Raising a lower bound with T1 and T2 operators, a few at a time: 4 electrons in 4 orbitals of dinitrogen tetroxide with its N2–N4 bond stretched to 2.20 Å

Dinitrogen tetroxide (N₂O₄, SMILES O=[N+]([O-])[N+](=O)[O-], with its heavy atoms numbered from the left), with its N2–N4 bond stretched from 1.71 to 2.20 Å. Bond lengths in Å: O1–N2, N2–O3 1.18. We keep 4 electrons in 4 localized RHF/6-31G orbitals, and freeze the other 42. Filled in the mean field: 1 = σ(N2–N4), 2 = π(N2–O3). Empty: 3 = σ*(N2–N4), 4 = π*(O1–N2–O3).

Let a_p and b_p remove an up and a down electron from orbital p, and E_pq = a_p†a_q + b_p†b_q. Then H = Σ h_pq E_pq + ½ Σ (pq|rs) (E_pq E_rs − δ_qr E_ps) is defined by these rounded integrals, with h_pq = h_qp and (pq|rs) = (qp|rs) = (rs|pq). Any others are set to zero. That can drop small repulsion integrals. With that and the rounding, this H is only a model of the active space. Energies are in millihartree.
h11 = −1949, h22 = −1939, h33 = −1450, h44 = −1525, h13 = −165, h24 = 17
(11|11) = 567, (11|22) = 324, (11|33) = 463, (11|44) = 387, (22|22) = 626, (22|33) = 327, (22|44) = 494, (33|33) = 427, (33|44) = 373, (44|44) = 562
(12|12) = 7, (13|13) = 146, (14|14) = 18, (23|23) = 7, (24|24) = 143, (34|34) = 13
(11|24) = −67, (22|13) = 85, (22|24) = 107, (33|24) = −40, (44|13) = 121, (44|24) = −47
(12|14) = −10, (12|23) = 5, (12|34) = −8, (13|24) = −35, (14|23) = −7, (14|34) = 13, (23|34) = −4

E₀ is the lowest energy of this finite-basis H for N↑ = 2 up and N↓ = 2 down electrons. Write u_p = a_p†a_p and d_p = b_p†b_p for the occupations. ⟨H⟩ is linear in the moments, the expectation values of normal-ordered products, which make up the reduced density matrices (RDMs). As H is real, we can take the state to be real, so that a product and its adjoint have the same moment. We also average every state over exchanging up and down, so that ⟨d1⟩ = ⟨u1⟩ and so on. Minimizing ⟨H⟩ over all values of the moments that meet a chosen set of necessary conditions is a semidefinite program, and gives a lower bound (the variational 2-RDM method, or bootstrap).

The N-representability conditions that we impose are:
- Sum rules: ⟨(N↑ − 2)X⟩ = ⟨(N↓ − 2)X⟩ = 0, where X is 1, a_p†a_q or b_p†b_q.
- The square O†O has ⟨O†O⟩ ≥ 0 for every real combination O of the operators in a chosen basis, so that their moment matrix ⟨A†B⟩ is positive semidefinite. It has a block for each way of changing N↑ and N↓, up to exchanging them: a†a (with b†b and 1), a†b, aa, ba, a†a†, a†b†, a and a†. Complete blocks give the P (pair), Q (hole pair) and G (particle–hole) conditions.

For a cubic operator O, the three-body terms cancel in the anticommutator {O†, O} = O†O + OO†, which we take as its square. So ⟨{O†, O}⟩ ≥ 0 is one more condition on the same moments (Erdahl). Cubic operators in the basis get blocks of their own, with entries ⟨{A†, B}⟩. The blocks are a†aa (with b†ba) and b†aa, which if complete give the T2 condition, and aaa and baa, which give T1.

This H is small enough to diagonalize, so we do that first. To make a trial state, we take the main kets of the exact lowest state, and optimize and round their amplitudes. This trial state, which we don't normalize, gives an upper bound. In its kets, pq creates the singlet pair a_p†b_q† + a_q†b_p†, and pp creates a_p†b_p†.
ψ = 500|11 22⟩ − 81|22 33⟩ − 76|11 44⟩ − 23|11 24⟩ + 16|13 24⟩ + 13|33 44⟩ + 9|14 23⟩ − 6|22 44⟩ + 6|24 33⟩ − 4|13 22⟩ + 4|13 44⟩
Its energy is U ≈ −5349.846, and its correlation energy, counted from its first ket, is 49. The orbitals hold 1.95, 1.95, 0.05 and 0.05 electrons. By the gap we mean U minus the lower bound, and by a gain or loss a rise or fall of the lower bound. We also use E₀ to judge our progress and decide when to stop.

We start with every linear and quadratic operator in the basis. The bound is then −5351.562.

At each step we look for single operators or small groups that would rule out the current minimizer, and shortlist them, mainly by cheap estimates that use ψ. We try each candidate by solving again, and keep the one that raises the bound most per operator. Those that we show or work through are picked afterwards: the winner, and a sample that favours large gains and violations. Choices are made before rounding, and ties or very near ties are broken arbitrarily. Gains, losses and computed bounds follow from the rounded gaps, so a very small gain or loss shows as zero. Moments, matrix entries, weights and other diagnostics are each rounded from unrounded values, so they can disagree in the last digits, or show as zero when small. Numbers are computed in floating point unless they are called proved. Proved bounds are rounded outwards, and the windows between them come from the printed numbers, as do percentages. By the minimizer we mean the optimal moments, taken near their analytic centre if they aren't unique.

The dual solution is a certificate: it writes ⟨H⟩ as the bound plus nonnegative terms, such as weighted squares. A term's slack is its value in ψ, so the slacks add up to the gap and show where the bound, or ψ, falls short. In a tight certificate, an operator's square can therefore have a large weight only if the operator nearly annihilates ψ. A certificate's split into squares isn't unique, so squares that we quote in different places can come from different splits. If a square averages to −v at the minimizer, forcing it up to zero should raise the bound by about kv²/2, where k is its stiffness. A new operator often gains more than that, since it allows other squares too. One extra solve gives the stiffness of every square: 1/k = gᵀ(∇²Φ)⁻¹g, where g is the gradient of that average with respect to the independent moments, and Φ = −μ Σ log det is the interior-point solver's barrier, summed over the blocks and scalar inequalities, at the central path's point with μ = gap/200.

Step 1. The gap is 1.716. We try 22 candidates, and show 11.
Terms with most slack, taking at most one from each block: the square of a3†a4 + b3†b4 − 0.96 a1†a2 − 0.96 b1†b2 + … with weight 8.2 has 0.55; the square of a2†b4 + 0.88 a4†b4 + 0.24 a2†b2 − 0.21 a1†b3 + … with weight 284 has 0.21.
(a) The minimizer has ⟨u3d3⟩ = 0.0273 (0.0257 in ψ) and ⟨a1†b4†b3a2⟩ = 0.009 (0.005 in ψ; coefficient −32 in ⟨H⟩, counting every term with this moment). For A = b3†a3a1, B = b3†a4a2 and C = b4†a3a2,
⟨{A†, A}⟩ = ⟨u3⟩ + ⟨u1u3⟩ − ⟨u1d3⟩ − ⟨u3d3⟩ = 0
⟨{A†, B}⟩ = ⟨a1†a3†a4a2⟩ = 0, ⟨{B†, B}⟩ = ⟨u3⟩ + ⟨u2u4⟩ − ⟨u2d3⟩ − ⟨u3d4⟩ = 0
⟨{A†, C}⟩ = −⟨a1†b4†b3a2⟩ = −0.0089, ⟨{B†, C}⟩ = −⟨a3†b3†b4a4⟩ = −0.003, ⟨{C†, C}⟩ = ⟨u4⟩ + ⟨u2u3⟩ − ⟨u2d4⟩ − ⟨u3d4⟩ = 0.044
So O = A + 0.4B + 0.2C has ⟨{O†, O}⟩ = −0.0023, against 0.00024 in ψ.
Adding b3†a3a1, b3†a4a2 and b4†a3a2 would give the enlarged matrix the lowest eigenvalue −0.0019, whose eigenvector's square has stiffness 290000, which suggests a gain of 0.52. They gain 0.569, and separately they gain 0.000, 0.000 and 0.000.
(b) The minimizer has ⟨a1†b4†b3a2⟩ = 0.009 (0.005 in ψ; coefficient −32 in ⟨H⟩) and ⟨a1†a4†a3a2⟩ = 0.0123 (0.0091 in ψ; coefficient 108 in ⟨H⟩). For A = b2a3a1, B = b1a3a2 and C = b1a4a1,
⟨{A†, A}⟩ = 1 − ⟨u1⟩ − ⟨u2⟩ − ⟨u3⟩ + ⟨u1u3⟩ + ⟨u1d2⟩ + ⟨u2d3⟩ = 0.0000
⟨{A†, B}⟩ = ⟨a1†b2†b1a2⟩ = 0.0009, ⟨{B†, B}⟩ = 1 − ⟨u1⟩ − ⟨u2⟩ − ⟨u3⟩ + ⟨u1d2⟩ + ⟨u1d3⟩ + ⟨u2u3⟩ = 0.0019
⟨{A†, C}⟩ = ⟨a1†b4†b3a2⟩ = 0.0089, ⟨{B†, C}⟩ = ⟨a1†a4†a3a2⟩ = 0.0123, ⟨{C†, C}⟩ = 1 − 2⟨u1⟩ − ⟨u4⟩ + ⟨u1u4⟩ + ⟨u1d1⟩ + ⟨u1d4⟩ = 0.046
So O = A + 0.9B − 0.4C has ⟨{O†, O}⟩ = −0.0055, against 0.0012 in ψ.
Adding b2a3a1, b1a4a1 and b1a3a2 would give eigenvalue −0.0028 and stiffness 70000, so we expect 0.27. They gain 0.360, though none of them helps alone.
(c) The minimizer has ⟨u1d4⟩ = 0.0229 (0.0244 in ψ) and ⟨u4⟩ = 0.0278 (0.0263 in ψ). For A = b4a3a1 and B = b3a3a2,
⟨{A†, A}⟩ = 1 − ⟨u1⟩ − ⟨u3⟩ − ⟨u4⟩ + ⟨u1u3⟩ + ⟨u1d4⟩ + ⟨u3d4⟩ = 0
⟨{A†, B}⟩ = ⟨a1†b4†b3a2⟩ = 0.0089, ⟨{B†, B}⟩ = 1 − ⟨u2⟩ − 2⟨u3⟩ + ⟨u2u3⟩ + ⟨u2d3⟩ + ⟨u3d3⟩ = 0.046
So O = A − 0.2B has ⟨{O†, O}⟩ = −0.0017, against 0.00043 in ψ.
Adding b4a3a1 and b3a3a2 would give eigenvalue −0.0017 and stiffness 270000, so we expect 0.39. They gain 0.364, and separately they gain 0.000 and 0.000.
Gains from other candidates: b1†a4a1, b1†a3a2 and b2†a4a2 → 0.360; b1†a3a2 and b2†a4a2 → 0.133; b3†a3a1 and b4†a3a2 → 0.139; b3†a4a1 and b4†a4a2 → 0.364; b2a3a1 and b1a4a1 → 0.133; b3a3a1, b4a4a1 and b3a4a2 → 0.569; b4a4a1 and b3a4a2 → 0.139; b2a3a2 and b1a4a2 → 0.241.
We keep b3†a3a1, b3†a4a2 and b4†a3a2. The new certificate has b4†a3a2 in the square of b3†a3a1 + 0.61 b3†a4a2 + 0.18 b4†a3a2, with weight 317.

Step 2. The gap is 1.147. We try 22 candidates, and show 12.
(a) The minimizer has ⟨u1u4⟩ = 0.019 (0.025 in ψ) and ⟨a1†a4†a3a2⟩ = 0.013 (0.009 in ψ; coefficient 108 in ⟨H⟩). For A = b4†a4a1, B = b2†a4a1 and C = b4†a3a2,
⟨{A†, A}⟩ = ⟨u4⟩ + ⟨u1u4⟩ − ⟨u1d4⟩ − ⟨u4d4⟩ = 0.0037
⟨{A†, B}⟩ = ⟨a2†a4⟩ − ⟨d1a2†a4⟩ − ⟨d4a2†a4⟩ = −0.0099, ⟨{B†, B}⟩ = ⟨u2⟩ + ⟨u1u4⟩ − ⟨u1d2⟩ − ⟨u2d4⟩ = 0.034
⟨{A†, C}⟩ = ⟨a1†a4†a3a2⟩ = 0.0128, ⟨{B†, C}⟩ = 0, ⟨{C†, C}⟩ = ⟨u4⟩ + ⟨u2u3⟩ − ⟨u2d4⟩ − ⟨u3d4⟩ = 0.035
So O = A + 0.3B − 0.3C has ⟨{O†, O}⟩ = −0.0037, against 0.0017 in ψ.
Adding b2†a4a1 and b4†a4a1 would give eigenvalue −0.0035 and stiffness 66000, so we expect 0.40. They gain 0.317, and separately they gain 0.005 and 0.073.
(b) The minimizer has ⟨u3d4⟩ = 0.009 (0.002 in ψ). For A = b4†a4a3, B = b3†a4a2 and C = b4†a3a2,
⟨{A†, A}⟩ = ⟨u4⟩ + ⟨u3u4⟩ − ⟨u3d4⟩ − ⟨u4d4⟩ = 0.0020
⟨{A†, B}⟩ = −⟨a2†b4†b3a3⟩ = 0.0008, ⟨{B†, B}⟩ = ⟨u3⟩ + ⟨u2u4⟩ − ⟨u2d3⟩ − ⟨u3d4⟩ = 0.0002
⟨{A†, C}⟩ = −⟨u3a2†a4⟩ + ⟨d4a2†a4⟩ = 0.0090, ⟨{B†, C}⟩ = −⟨a3†b3†b4a4⟩ = −0.0027, ⟨{C†, C}⟩ = ⟨u4⟩ + ⟨u2u3⟩ − ⟨u2d4⟩ − ⟨u3d4⟩ = 0.035
So O = A − 0.9B − 0.3C has ⟨{O†, O}⟩ = −0.0030, against 0.00088 in ψ.
Adding b4†a4a3 would give eigenvalue −0.0016 and stiffness 92000, so we expect 0.12. It gains 0.125.
(c) The minimizer has ⟨u1d2⟩ = 0.954 (0.948 in ψ). For A = b2†b3a1,
⟨{A†, A}⟩ = ⟨u2⟩ − ⟨u1d2⟩ + ⟨u1d3⟩ − ⟨u2u3⟩ = −0.00048
So O = A has ⟨{O†, O}⟩ = −0.00048, against 0.00063 in ψ.
Adding b2†b3a1 would give eigenvalue −0.00048 and stiffness 48000, so we expect 0.006. It gains 0.003.
Gains from other candidates: b1†a4a2 → 0.053; b2†a3a1 → 0.077; b2†a4a1 and b2†a3a2 → 0.278; b2†a3a2 → 0.113; b2†a3a2 and b4†a4a1 → 0.315; b2†a4a3 → 0.102; b4†a4a1 → 0.073; b2a4a1, b4a4a1 and b4a3a2 → 0.271; b1a4a3 → 0.001.
We keep b2†a4a1 and b4†a4a1.

Step 3. The gap is 0.830. We try 22 candidates, and show 11.
Slack in each block or other part of the certificate, leaving out any that rounds to zero: a†a 0.48, a†b 0.06, ba 0.04, a†b† 0.06, b†aa 0.19.
Terms with most slack: the square of a1†a3 + b1†b3 − 0.51 u3 + 1.03 + … with weight 197 has 0.21; the square of b4†a4a1 − 0.24 b4†a3a2 + 0.23 b2†a4a1 − 0.15 b3†a3a1 + … with weight 189 has 0.13.
(a) The minimizer has ⟨u4⟩ = 0.0272 (0.0263 in ψ) and ⟨u3⟩ = 0.0279 (0.0273 in ψ). For A = b1a4a3 and B = b3a4a1,
⟨{A†, A}⟩ = 1 − ⟨u1⟩ − ⟨u3⟩ − ⟨u4⟩ + ⟨u1d3⟩ + ⟨u1d4⟩ + ⟨u3u4⟩ = 0.0000
⟨{A†, B}⟩ = ⟨a1†b3†b1a3⟩ = 0.0013, ⟨{B†, B}⟩ = 1 − ⟨u1⟩ − ⟨u3⟩ − ⟨u4⟩ + ⟨u1u4⟩ + ⟨u1d3⟩ + ⟨u3d4⟩ = 0.0023
So O = A − 0.5B has ⟨{O†, O}⟩ = −0.00073, against 0.000038 in ψ.
Adding b3a4a1 and b1a4a3 would give eigenvalue −0.00064 and stiffness 870000, so we expect 0.18. They gain 0.105, and separately they gain 0.000 and 0.002.
(b) The minimizer has ⟨a2†b3†b2a3⟩ = −0.0014 (−0.0005 in ψ; coefficient 14 in ⟨H⟩) and ⟨u3d3⟩ = 0.0263 (0.0257 in ψ). For A = b2†a2a1, B = b3†a3a1 and C = b2†a4a1,
⟨{A†, A}⟩ = ⟨u2⟩ + ⟨u1u2⟩ − ⟨u1d2⟩ − ⟨u2d2⟩ = 0.0023
⟨{A†, B}⟩ = −⟨a2†b3†b2a3⟩ = 0.0014, ⟨{B†, B}⟩ = ⟨u3⟩ + ⟨u1u3⟩ − ⟨u1d3⟩ − ⟨u3d3⟩ = 0.0007
⟨{A†, C}⟩ = ⟨u1a2†a4⟩ − ⟨d2a2†a4⟩ = 0.0096, ⟨{B†, C}⟩ = −⟨a2†b3†b4a3⟩ = 0.0006, ⟨{C†, C}⟩ = ⟨u2⟩ + ⟨u1u4⟩ − ⟨u1d2⟩ − ⟨u2d4⟩ = 0.046
So O = A − 0.9B − 0.2C has ⟨{O†, O}⟩ = −0.0014, against 0.00065 in ψ.
Adding b2†a2a1 would give eigenvalue −0.00088 and stiffness 74000, so we expect 0.029. It gains 0.056.
(c) The minimizer has ⟨u3d4⟩ = 0.0034 (0.0021 in ψ) and ⟨a2†b4†b3a3⟩ = −0.0005 (0.0001 in ψ; coefficient −16 in ⟨H⟩). For A = b3†a4a2, B = b4†a4a3 and C = b4†a3a2,
⟨{A†, A}⟩ = ⟨u3⟩ + ⟨u2u4⟩ − ⟨u2d3⟩ − ⟨u3d4⟩ = 0.0002
⟨{A†, B}⟩ = −⟨a2†b4†b3a3⟩ = 0.0005, ⟨{B†, B}⟩ = ⟨u4⟩ + ⟨u3u4⟩ − ⟨u3d4⟩ − ⟨u4d4⟩ = 0.0021
⟨{A†, C}⟩ = −⟨a3†b3†b4a4⟩ = −0.0031, ⟨{B†, C}⟩ = −⟨u3a2†a4⟩ + ⟨d4a2†a4⟩ = 0.0094, ⟨{C†, C}⟩ = ⟨u4⟩ + ⟨u2u3⟩ − ⟨u2d4⟩ − ⟨u3d4⟩ = 0.046
So O = A − 0.9B + 0.2C has ⟨{O†, O}⟩ = −0.0018, against 0.00043 in ψ.
Adding b4†a4a3 would give eigenvalue −0.0012 and stiffness 78000, so we expect 0.056. It gains 0.036.
Gains from other candidates: b1†a2a1 → 0.002; b1†a2a1 and b3†a3a2 → 0.105; b1†a4a2 → 0.044; b2†a3a2 → 0.028; b2†a4a3 → 0.056; b4†a2a1 → 0.051; b3a2a1 and b1a3a2 → 0.062; b1a4a3 → 0.002.
We keep b2†a2a1, which takes two electrons from σ(N2–N4) and π(N2–O3) and puts one into π(N2–O3). The new certificate has b2†a2a1 in the square of b2†a2a1 − 0.87 b3†a4a2 + 0.4 b4†a4a1 − 0.12 b3†a3a1 + …, with weight 88.

Step 4. The gap is 0.774. We try 22 candidates, and show 10.
(a) For A = b2†a2a1, B = b2†a4a1, C = b4†a3a2 and D = b4†a2a1,
⟨{A†, A}⟩ = ⟨u2⟩ + ⟨u1u2⟩ − ⟨u1d2⟩ − ⟨u2d2⟩ = 0.00245
⟨{A†, B}⟩ = ⟨u1a2†a4⟩ − ⟨d2a2†a4⟩ = 0.0096, ⟨{B†, B}⟩ = ⟨u2⟩ + ⟨u1u4⟩ − ⟨u1d2⟩ − ⟨u2d4⟩ = 0.046
⟨{A†, C}⟩ = ⟨a1†b4†b2a3⟩ = −0.0044, ⟨{B†, C}⟩ = 0, ⟨{C†, C}⟩ = ⟨u4⟩ + ⟨u2u3⟩ − ⟨u2d4⟩ − ⟨u3d4⟩ = 0.046
⟨{A†, D}⟩ = ⟨a2†a4⟩ − ⟨d1a2†a4⟩ − ⟨d2a2†a4⟩ = 0.0439, ⟨{B†, D}⟩ = −⟨a2†b2†b4a4⟩ = 0.150, ⟨{C†, D}⟩ = −⟨u2a1†a3⟩ + ⟨d4a1†a3⟩ = 0.003, ⟨{D†, D}⟩ = ⟨u4⟩ + ⟨u1u2⟩ − ⟨u1d4⟩ − ⟨u2d4⟩ = 0.95
So O = A − 0.1B + 0.1C − 0.03D has ⟨{O†, O}⟩ = −0.00033, against 0.000034 in ψ.
Adding b4†a2a1 would give eigenvalue −0.00062 and stiffness 1100000, so we expect 0.21. It gains 0.180.
(b) For A = b1†a2a1,
⟨{A†, A}⟩ = ⟨u1⟩ + ⟨u1u2⟩ − ⟨u1d1⟩ − ⟨u1d2⟩ = −0.000054
So O = A has ⟨{O†, O}⟩ = −0.000054, against 0.00049 in ψ.
Adding b1†a2a1 would give eigenvalue −0.000054 and stiffness 940000, so we expect 0.001. It gains 0.003.
(c) The minimizer has ⟨u4⟩ = 0.0272 (0.0263 in ψ) and ⟨u3⟩ = 0.0280 (0.0273 in ψ). For A = b1a4a3 and B = b3a4a1,
⟨{A†, A}⟩ = 1 − ⟨u1⟩ − ⟨u3⟩ − ⟨u4⟩ + ⟨u1d3⟩ + ⟨u1d4⟩ + ⟨u3u4⟩ = −0.00005
⟨{A†, B}⟩ = ⟨a1†b3†b1a3⟩ = 0.0012, ⟨{B†, B}⟩ = 1 − ⟨u1⟩ − ⟨u3⟩ − ⟨u4⟩ + ⟨u1u4⟩ + ⟨u1d3⟩ + ⟨u3d4⟩ = 0.0025
So O = A − 0.4B has ⟨{O†, O}⟩ = −0.00061, against 0.000046 in ψ.
Adding b3a4a1 and b1a4a3 would give eigenvalue −0.00052 and stiffness 1200000, so we expect 0.16. They gain 0.085, and separately they gain 0.000 and 0.003.
Gains from other candidates: b1†a2a1 and b4†a4a2 → 0.076; b1†a3a1 → 0.058; b2†a3a2 → 0.052; b4†a4a3 → 0.049; b2a3a1 and b1a4a3 → 0.038; b3a3a2 and b1a4a3 → 0.050; b1a4a3 → 0.003.
We keep b4†a2a1, which takes two electrons from σ(N2–N4) and π(N2–O3) and puts one into π*(O1–N2–O3). To see why b4†a4a1 and b4†a2a1 go together, note that b4†a4a1|11 24⟩ = b4†a2a1|11 22⟩. These kets have amplitudes −23 and 500 in ψ, so they cancel in b4†a4a1 + 0.046 b4†a2a1. Its square averages to 0.0020 in ψ, against 0.0041 for b4†a4a1 alone. The new certificate has b4†a2a1 in the square of b4†a4a1 − 0.82 b2†a2a1 − 0.29 b4†a3a2 + 0.05 b4†a2a1 + …, with weight 239.

Step 5. The gap is 0.594. We try 22 candidates, and show 9.
Terms with most slack: the square of a1†a3 + b1†b3 − 0.36 u3 + 0.64 + … with weight 248 has 0.18; the square of a2†b4 − 0.39 a4†b4 − 0.38 a2†b2 − 0.15 a4†b2 + … with weight 232 has 0.08; the square of b3†a4a2 − 0.58 b4†a4a1 + 0.22 b4†a3a2 + 0.17 b2†a2a1 + … with weight 356 has 0.05.
(a) The minimizer has ⟨u1d3⟩ = 0.00162 (0.00127 in ψ). For A = b1†a3a1 and B = b2†a4a1,
⟨{A†, A}⟩ = ⟨u1⟩ + ⟨u1u3⟩ − ⟨u1d1⟩ − ⟨u1d3⟩ = 0.00041
⟨{A†, B}⟩ = −⟨a1†b4†b3a2⟩ = −0.0059, ⟨{B†, B}⟩ = ⟨u2⟩ + ⟨u1u4⟩ − ⟨u1d2⟩ − ⟨u2d4⟩ = 0.046
So O = A + 0.1B has ⟨{O†, O}⟩ = −0.00031, against 0.000012 in ψ.
Adding b1†a3a1 would give eigenvalue −0.00073 and stiffness 340000, so we expect 0.091. It gains 0.145.
(b) The minimizer has ⟨u3⟩ = 0.0280 (0.0273 in ψ) and ⟨u4⟩ = 0.0270 (0.0263 in ψ). For A = b1a4a3 and B = b3a4a1,
⟨{A†, A}⟩ = 1 − ⟨u1⟩ − ⟨u3⟩ − ⟨u4⟩ + ⟨u1d3⟩ + ⟨u1d4⟩ + ⟨u3u4⟩ = −0.00019
⟨{A†, B}⟩ = ⟨a1†b3†b1a3⟩ = 0.0010, ⟨{B†, B}⟩ = 1 − ⟨u1⟩ − ⟨u3⟩ − ⟨u4⟩ + ⟨u1u4⟩ + ⟨u1d3⟩ + ⟨u3d4⟩ = 0.0024
So O = A − 0.3B has ⟨{O†, O}⟩ = −0.00057, against 0.00010 in ψ.
Adding b3a4a1 and b1a4a3 would give eigenvalue −0.00055 and stiffness 1600000, so we expect 0.24. They gain 0.090, and separately they gain 0.000 and 0.012.
(c) The minimizer has ⟨u3d4⟩ = 0.0030 (0.0021 in ψ) and ⟨u3d3⟩ = 0.0263 (0.0257 in ψ). For A = b3†a3a1, B = b3†a4a2 and C = b4†a4a3,
⟨{A†, A}⟩ = ⟨u3⟩ + ⟨u1u3⟩ − ⟨u1d3⟩ − ⟨u3d3⟩ = 0.00074
⟨{A†, B}⟩ = ⟨a1†a3†a4a2⟩ = 0.00035, ⟨{B†, B}⟩ = ⟨u3⟩ + ⟨u2u4⟩ − ⟨u2d3⟩ − ⟨u3d4⟩ = 0.0002
⟨{A†, C}⟩ = ⟨a1†b4†b3a4⟩ = −0.00135, ⟨{B†, C}⟩ = −⟨a2†b4†b3a3⟩ = −0.00017, ⟨{C†, C}⟩ = ⟨u4⟩ + ⟨u3u4⟩ − ⟨u3d4⟩ − ⟨u4d4⟩ = 0.0020
So O = A − 0.6B + 0.6C has ⟨{O†, O}⟩ = −0.00039, against 0.00023 in ψ.
Adding b4†a4a3 would give eigenvalue −0.00041 and stiffness 47000, so we expect 0.004. It gains 0.010.
Gains from other candidates: b1†a2a1, b1†a4a1 and b4†a4a2 → 0.077; b1†a2a1 and b3†a4a1 → 0.048; b1†a2a1 and b4†a4a2 → 0.063; b1a2a1 and b1a4a3 → 0.031; b4a3a1, b1a3a2 and b1a4a3 → 0.077; b1a4a3 → 0.012.
We keep b1†a3a1, which takes two electrons from σ(N2–N4) and σ*(N2–N4) and puts one into σ(N2–N4).

Step 6. The gap is 0.449. We try 22 candidates, and show 10.
Slack by part: a†a 0.241, a†b 0.024, ba 0.022, a†b† 0.083, b†aa 0.079.
(a) The minimizer has ⟨u4⟩ = 0.0269 (0.0263 in ψ) and ⟨u3⟩ = 0.0278 (0.0273 in ψ). For A = b1a4a3 and B = b3a4a1,
⟨{A†, A}⟩ = 1 − ⟨u1⟩ − ⟨u3⟩ − ⟨u4⟩ + ⟨u1d3⟩ + ⟨u1d4⟩ + ⟨u3u4⟩ = −0.00017
⟨{A†, B}⟩ = ⟨a1†b3†b1a3⟩ = 0.0009, ⟨{B†, B}⟩ = 1 − ⟨u1⟩ − ⟨u3⟩ − ⟨u4⟩ + ⟨u1u4⟩ + ⟨u1d3⟩ + ⟨u3d4⟩ = 0.0022
So O = A − 0.3B has ⟨{O†, O}⟩ = −0.00051, against 0.00010 in ψ.
Adding b3a4a1 and b1a4a3 would give eigenvalue −0.00045 and stiffness 980000, so we expect 0.10. They gain 0.055, and separately they gain 0.000 and 0.004.
(b) The minimizer has ⟨u3d4⟩ = 0.0030 (0.0021 in ψ). For A = b3†a4a2, B = b4†a3a2 and C = b2†a4a3,
⟨{A†, A}⟩ = ⟨u3⟩ + ⟨u2u4⟩ − ⟨u2d3⟩ − ⟨u3d4⟩ = 0.00014
⟨{A†, B}⟩ = −⟨a3†b3†b4a4⟩ = −0.00253, ⟨{B†, B}⟩ = ⟨u4⟩ + ⟨u2u3⟩ − ⟨u2d4⟩ − ⟨u3d4⟩ = 0.046
⟨{A†, C}⟩ = −⟨a2†b2†b3a3⟩ = 0.0001, ⟨{B†, C}⟩ = ⟨a2†b2†b4a4⟩ = −0.149, ⟨{C†, C}⟩ = ⟨u2⟩ − ⟨u2d3⟩ − ⟨u2d4⟩ + ⟨u3u4⟩ = 0.95
So O = A + 0.1B + 0.02C has ⟨{O†, O}⟩ = −0.00012, against 0.000035 in ψ.
Adding b2†a4a3 would give eigenvalue −0.00014 and stiffness 1700000, so we expect 0.017. It gains 0.032.
Gains from other candidates: b2†b3a1 → 0.001; b1†a4a2 → 0.030; b2†a3a2 → 0.027; b4†a4a3 → 0.023; b3a2a1 and b1a3a2 → 0.042; b3a3a2 and b1a4a3 → 0.027; b2a4a2 → 0.001; b2a4a2 and b4a4a2 → 0.039.
We keep b2†a4a3, which takes two electrons from σ*(N2–N4) and π*(O1–N2–O3) and puts one into π(N2–O3). The new certificate has b2†a4a3 in the square of b3†a4a2 − 0.23 b1†a3a1 − 0.19 b2†a2a1 + 0.009 b2†a4a3 + …, with weight 439.

Step 7. The gap is 0.417. We try 22 candidates, and show 7.
Terms with most slack: the square of a1†a3 + b1†b3 − 0.22 a2†a4 − 0.22 b2†b4 + … with weight 260 has 0.15; the square of a1†b3† − a3†b1† − 0.47 a2†b4† + 0.47 a4†b2† with weight 82 has 0.05.
add | lowest eigenvector of the enlarged matrix | eigenvalue −v | eigenvector's square in ψ | k | kv²/2 | gain
b2†a3a2 | 0.7 b1†a3a1 − 0.7 b2†a3a2 + 0.2 b2†a4a1 − 0.1 b2†a2a1 + … | −0.0011 | 0.00002 | 61000 | 0.037 | 0.026
b4†a4a3 | 0.7 b4†a4a3 + 0.7 b1†a3a1 + 0.1 b3†a3a1 + 0.08 b3†a4a2 + … | −0.00083 | 0.000012 | 190000 | 0.065 | 0.034
b3a2a1, b1a3a2 | b3a2a1 + 0.3 b1a3a2 | −0.00027 | 0.000074 | 1500000 | 0.055 | 0.036
b4a3a1, b1a3a2, b1a4a3 | 0.8 b1a4a3 − 0.6 b4a3a1 + 0.2 b1a3a2 | −0.0012 | 0.00001 | 170000 | 0.12 | 0.049
b4a3a1, b1a4a3 | 0.8 b1a4a3 − 0.6 b4a3a1 | −0.0011 | 0.00008 | 190000 | 0.11 | 0.039
b2a4a2, b4a4a2 | 0.9 b2a4a2 + 0.5 b4a4a2 | −0.00020 | 0.00014 | 4300000 | 0.086 | 0.032
b1a4a3 | b1a4a3 | −0.00016 | 0.00049 | 410000 | 0.005 | 0.003
We keep b4†a4a3, which takes two electrons from σ*(N2–N4) and π*(O1–N2–O3) and puts one into π*(O1–N2–O3). Note that (b4†a4a3)†|11 24⟩ = (b2†a4a3)†|11 22⟩. These kets have amplitudes −23 and 500 in ψ, so they cancel in the adjoint of b4†a4a3 + 0.046 b2†a4a3. Its square averages to 0.00046 in ψ, against 0.0025 for b4†a4a3 alone. The new certificate has b4†a4a3 in the square of b4†a4a3 + 0.99 b2†a2a1 + 0.24 b3†a3a1 + 0.03 b2†a4a3 + …, with weight 130.

Step 8. The gap is 0.383. We try 22 candidates, and show 6.
add | eigenvector | −v | in ψ | k | kv²/2 | gain
b1†a2a1, b1†a4a1, b1†a3a2, b3†a4a1 | 0.8 b1†a2a1 + 0.6 b1†a4a1 − 0.1 b3†a4a1 − 0.06 b1†a3a2 | −0.00073 | 0.000013 | 140000 | 0.037 | 0.114
b1†a4a2 | 0.8 b1†a4a2 + 0.4 b4†a4a1 − 0.4 b2†a2a1 − 0.2 b3†a4a2 + … | −0.00027 | 0.000061 | 220000 | 0.008 | 0.029
b4a3a1, b1a4a3 | 0.9 b1a4a3 − 0.5 b4a3a1 | −0.00023 | 0.00011 | 570000 | 0.015 | 0.015
b3a4a1, b1a4a3 | 0.9 b1a4a3 − 0.3 b3a4a1 | −0.00032 | 0.000049 | 880000 | 0.045 | 0.042
b1a3a2, b3a3a2, b1a4a3 | 0.9 b1a4a3 + 0.4 b1a3a2 − 0.1 b3a3a2 | −0.00067 | 0.000018 | 190000 | 0.043 | 0.042
b2a4a2, b4a4a2 | 0.8 b2a4a2 + 0.6 b4a4a2 | −0.00017 | 0.00014 | 5900000 | 0.085 | 0.030
We keep b1†a2a1, b1†a4a1, b1†a3a2 and b3†a4a1. The new certificate has b1†a3a2 in the square of b1†a4a1 − 0.19 b1†a3a2 − 0.1 b1†a2a1 − 0.08 b3†a4a1, with weight 319.

Step 9. The gap is 0.269. We try 22 candidates, and show 7.
Slack by part: a†a 0.091, a†b 0.021, ba 0.012, a†b† 0.092, b†aa 0.053.
add | eigenvector | −v | in ψ | k | kv²/2 | gain
b1†a4a2 | 0.7 b1†a4a2 − 0.4 b2†a2a1 + 0.4 b4†a4a1 − 0.3 b3†a4a2 + … | −0.00017 | 0.000071 | 450000 | 0.007 | 0.008
b2†a4a2 | 0.8 b1†a2a1 − 0.6 b2†a4a2 − 0.08 b3†a4a1 + 0.05 b1†a4a1 + … | −0.00013 | 0.000005 | 150000 | 0.001 | 0.004
b2†a4a2, b3†a3a2 | 0.6 b1†a2a1 + 0.6 b3†a3a2 − 0.5 b2†a4a2 − 0.2 b3†a4a1 + … | −0.00029 | 0.000019 | 170000 | 0.007 | 0.017
b3†a3a2 | 0.7 b3†a3a2 + 0.6 b1†a2a1 − 0.2 b3†a4a1 + 0.1 b1†a3a2 | −0.00019 | 0.000028 | 1000000 | 0.018 | 0.014
b3†a3a2, b3†a4a3 | 0.6 b3†a3a2 − 0.6 b3†a4a3 + 0.3 b1†a2a1 + 0.3 b1†a4a1 + … | −0.00031 | 0.000027 | 570000 | 0.027 | 0.024
b4†a3a1 | 0.8 b1†a4a1 − 0.6 b4†a3a1 − 0.1 b1†a3a2 − 0.1 b3†a4a1 + … | −0.000041 | 0.000074 | 470000 | <0.001 | 0.000
b3a2a1, b3a4a1, b3a3a2 | 0.7 b3a2a1 − 0.7 b3a4a1 + 0.2 b3a3a2 | −0.00022 | 0.000019 | 860000 | 0.021 | 0.019
We keep b3†a3a2, which takes two electrons from π(N2–O3) and σ*(N2–N4) and puts one into σ*(N2–N4).

Step 10. The gap is 0.255. We try 15 candidates, and show 8.
Terms with most slack: the square of a1†a3 + b1†b3 − 0.77 a2†a4 − 0.77 b2†b4 + … with weight 99 has 0.07; the square of a1†b1† + 0.16 a3†b3† − 0.06 a2†b2† − 0.06 a1†b3† + … with weight 565 has 0.06; the square of b2†a2a1 − 0.26 b4†a4a1 + 0.21 b3†a4a2 + 0.17 b4†a4a3 + … with weight 420 has 0.026.
(a) The minimizer has ⟨d1a2†a4⟩ = −0.0352 (−0.0367 in ψ; coefficient −268 in ⟨H⟩) and ⟨u3⟩ = 0.02755 (0.02730 in ψ). For A = b1a4a3, B = b2a3a1 and C = b4a3a1,
⟨{A†, A}⟩ = 1 − ⟨u1⟩ − ⟨u3⟩ − ⟨u4⟩ + ⟨u1d3⟩ + ⟨u1d4⟩ + ⟨u3u4⟩ = 0.00053
⟨{A†, B}⟩ = −⟨a1†b2†b1a4⟩ = −0.00047, ⟨{B†, B}⟩ = 1 − ⟨u1⟩ − ⟨u2⟩ − ⟨u3⟩ + ⟨u1u3⟩ + ⟨u1d2⟩ + ⟨u2d3⟩ = 0.00062
⟨{A†, C}⟩ = −⟨a1†b4†b1a4⟩ = 0.00052, ⟨{B†, C}⟩ = −⟨a2†a4⟩ + ⟨d1a2†a4⟩ + ⟨d3a2†a4⟩ = 0.00011, ⟨{C†, C}⟩ = 1 − ⟨u1⟩ − ⟨u3⟩ − ⟨u4⟩ + ⟨u1u3⟩ + ⟨u1d4⟩ + ⟨u3d4⟩ = 0.00062
So O = A + 0.7B − 0.7C has ⟨{O†, O}⟩ = −0.00036, against 0.000044 in ψ.
Adding b2a3a1, b4a3a1 and b1a4a3 would give eigenvalue −0.00018 and stiffness 180000, so we expect 0.003. They gain 0.004, though none of them helps alone.
(b) The minimizer has ⟨u3a2†a4⟩ = −0.0022 (−0.0014 in ψ; coefficient −144 in ⟨H⟩). For A = b3†a4a3, B = b3†a3a2 and C = b3†a4a1,
⟨{A†, A}⟩ = ⟨u3⟩ + ⟨u3u4⟩ − ⟨u3d3⟩ − ⟨u3d4⟩ = 0.00053
⟨{A†, B}⟩ = −⟨u3a2†a4⟩ + ⟨d3a2†a4⟩ = −0.00017, ⟨{B†, B}⟩ = ⟨u3⟩ + ⟨u2u3⟩ − ⟨u2d3⟩ − ⟨u3d3⟩ = 0.00208
⟨{A†, C}⟩ = ⟨u4a1†a3⟩ − ⟨d3a1†a3⟩ = −0.00334, ⟨{B†, C}⟩ = ⟨a1†a4†a3a2⟩ = 0.00924, ⟨{C†, C}⟩ = ⟨u3⟩ + ⟨u1u4⟩ − ⟨u1d3⟩ − ⟨u3d4⟩ = 0.0499
So O = A − 0.9B + 0.24C has ⟨{O†, O}⟩ = −0.00020, against 0.000036 in ψ.
Adding b3†a4a3 would give eigenvalue −0.00011 and stiffness 880000, so we expect 0.005. It gains 0.010.
Gains from other candidates: b1†a4a3 → 0.002; b2†a3a1 → 0.004; b2†a4a2 → 0.003; b3†a2a1 → 0.002; b4†a3a1 → 0.000; b4†a4a2 → 0.003.
We keep b3†a4a3, which takes two electrons from σ*(N2–N4) and π*(O1–N2–O3) and puts one into σ*(N2–N4).

Step 11. The gap is 0.245. We try 13 candidates, and show 5.
Gains from some candidates: b1†a4a2 → 0.003; b1†a4a3 → 0.003; b3†a2a1 → 0.000; b4†a4a2 → 0.001; b2a3a1, b3a4a1 and b3a3a2 → 0.001.
A larger group can help where its members can't. So when progress is slow, we may also add many of a block's operators at once, and repeatedly drop those that the certificate needs least. Of the groups along the way that are small enough for one step (never over 14) and keep over 15% of the gain that the pruning starts with, we take the one that gains most per operator. Blocks that are hardly violated or lack fewer than four operators are left out. A dash means that the operators added gain too little to be worth pruning, or that pruning left no such group. In block a†aa the pruning starts from only 64 of the missing operators.
block | lowest eigenvalue if complete | missing operators | gain from all | group left by pruning | its gain | per operator
a†aa | −0.0011 | 88 | 0.193 | u1a3, a2†a4a1, u3a1, a4†a2a1, u4a1, u4a3, d1a1, d1a3, b1†b3a3, d2a1, b2†b4a3, b2†b3a4, b4†b3a2, d4a3 | 0.070 | 0.0050
b†aa | −0.00015 | 8 | 0.014 | b1†a4a2, b2†a3a1, b4†a3a1 | 0.009 | 0.0030
baa | −0.00015 | 24 | 0.014 | b1a2a1, b2a2a1, b3a2a1, b2a4a1, b3a4a1, b1a3a2, b2a3a2, b3a3a2, b2a4a2, b4a4a2, b1a4a3, b2a4a3, b3a4a3, b4a4a3 | 0.009 | 0.0006
We keep u1a3, a2†a4a1, u3a1, a4†a2a1, u4a1, u4a3, d1a1, d1a3, b1†b3a3, d2a1, b2†b4a3, b2†b3a4, b4†b3a2 and d4a3.

Step 12. The gap is 0.175. We try 35 candidates, and show 7.
add | eigenvector | −v | in ψ | k | kv²/2 | gain
a4†a3a2 | 0.7 u3a1 + 0.3 u4a1 − 0.3 u1a3 − 0.09 a4†a3a2 + … | −0.000073 | 0.00011 | 8900000 | 0.024 | 0.021
d2a3 | 0.8 u3a1 − 0.3 u1a3 + 0.3 d1a3 + 0.024 d2a3 + … | −0.000015 | 0.000093 | 43000000 | 0.005 | 0.005
b2†a3a2 | 0.7 b2†a3a2 − 0.6 b1†a3a1 + 0.4 b2†a2a1 − 0.2 b2†a4a1 + … | −0.000084 | 0.0000042 | 96000 | <0.001 | 0.004
b2†a4a2 | 0.7 b2†a4a2 − 0.5 b1†a2a1 − 0.5 b3†a3a2 − 0.2 b1†a4a1 + … | −0.00024 | 0.000018 | 140000 | 0.004 | 0.005
b4†a4a2 | 0.7 b4†a4a2 − 0.5 b3†a4a3 + 0.4 b1†a4a1 + 0.2 b1†a2a1 + … | −0.00026 | 0.000009 | 150000 | 0.005 | 0.004
b2a3a1, b4a3a1, b1a4a3 | 0.7 b1a4a3 − 0.5 b4a3a1 + 0.5 b2a3a1 | −0.00015 | 0.000015 | 320000 | 0.004 | 0.003
b1a4a1, b2a4a2 | b2a4a2 − 0.05 b1a4a1 | −0.000013 | 0.000093 | 3500000 | <0.001 | 0.000
We keep a4†a3a2, which takes two electrons from π(N2–O3) and σ*(N2–N4) and puts one into π*(O1–N2–O3).

In tables, O combines the new operators, and perhaps some already in the basis, so that its square has a negative average at the minimizer.

Steps 13 to 15, showing only what we keep:
step | gap | add | O | ⟨{O†, O}⟩ | in ψ | gain
13 | 0.154 | b1†b4a4 | (no short one found with round coefficients and a sizeable violation) | – | – | 0.016
14 | 0.138 | b2†a4a2 | b3†a3a2 − 0.9 b2†a4a2 − 0.2 b3†a4a1 | −0.00042 | 0.000035 | 0.008
15 | 0.130 | b4†b2a1 | (no short one found with round coefficients and a sizeable violation) | – | – | 0.007

With 34 operators added, the bound is −5349.969 and the gap is 0.123. We stop here, because little is left to gain in this way.

To judge what completing one block would gain, we can add up kv²/2 over the negative eigenvectors that it would have at the last minimizer:
block | lowest eigenvalue | Σ kv²/2 | gain
a†aa | −0.00046 | 0.029 | 0.071
b†aa | −0.000058 | 0.002 | 0.009
aaa | 0 | 0 | 0.000
baa | −0.000058 | 0.002 | 0.009
Completing every cubic block would leave a gap of 0.052.

To see which of the first 14 choices still matter, we take each out of the final basis in turn:
operators | gain when added | loss if removed now
b3†a3a1, b3†a4a2, b4†a3a2 | 0.569 | 0.142
b2†a4a1, b4†a4a1 | 0.317 | 0.085
b2†a2a1 | 0.056 | 0.029
b4†a2a1 | 0.180 | 0.045
b1†a3a1 | 0.145 | 0.044
b2†a4a3 | 0.032 | 0.025
b4†a4a3 | 0.034 | 0.061
b1†a2a1, b1†a4a1, b1†a3a2, b3†a4a1 | 0.114 | 0.104
b3†a3a2 | 0.014 | 0.007
b3†a4a3 | 0.010 | 0.006
u1a3, a2†a4a1, u3a1, a4†a2a1, u4a1, u4a3, d1a1, d1a3, b1†b3a3, d2a1, b2†b4a3, b2†b3a4, b4†b3a2, d4a3 | 0.070 | 0.120
a4†a3a2 | 0.021 | 0.042
b1†b4a4 | 0.016 | 0.024
b2†a4a2 | 0.008 | 0.009

Call an orbital full if it holds over 1.5 electrons in ψ, empty if under 0.5, and otherwise half-full. This is what the bound loses when a whole class of operators is taken out of the basis, leaving aside the constant and any linear operators:
takes electrons from | puts them into | operators | loss
empty, full | full | 8 | 0.495
empty, full | empty | 10 | 0.803
full, full | empty | 3 | 0.108
empty, empty | empty | 4 | 0.132
full, full | full | 4 | 0.162
empty, empty | full | 5 | 0.130

The sum-of-squares certificate for the conditions that we chose, rounded to rational numbers and verified in exact arithmetic, proves E₀ ≥ −5349.970. These are some of its main squares:
weight | operator | slack
502 | a2†b2† + 0.15 a2†b4† + 0.15 a4†b2† + 0.14 a4†b4† + … | 0.013
301 | b4a4 + 0.15 b3a3 − 0.15 b4a2 − 0.15 b2a4 + … | 0.004
70 | a1†a3 − 0.99 a2†a4 + 0.95 b1†b3 − 0.92 b2†b4 + … | 0.052
282 | b4†a4a1 − 0.36 b4†a4a3 − 0.21 b2†a2a1 − 0.18 b4†a3a2 + … | 0.001
209 | u3a1 + 0.6 u4a1 − 0.55 d1a1 + 0.52 d2a1 + … | 0.028
160 | b1†a2a1 + 0.54 b1†a4a1 − 0.43 b3†a4a3 + 0.26 b3†a3a2 + … | 0.005
Since b4a4 takes an electron from the nearly empty π*(O1–N2–O3), it nearly annihilates ψ, and its square averages to only 0.023 there.
Since a1†a3 takes an electron from the nearly empty σ*(N2–N4), it nearly annihilates ψ, and its square averages to only 0.027 there.
Note that d1a1|11 22⟩ = d2a1|11 22⟩. So this ket of ψ is annihilated by d1a1 − d2a1. Its square averages to 0.052 in ψ, against 1.0 for d1a1 alone.

With the trial state, we have proved −5349.970 ≤ E₀ ≤ −5349.846, a window of 0.124, or 0.25% of ψ's correlation energy. Our earlier diagonalization gave E₀ ≈ −5349.877, so the lower bound is off by 0.093 and the upper by 0.031.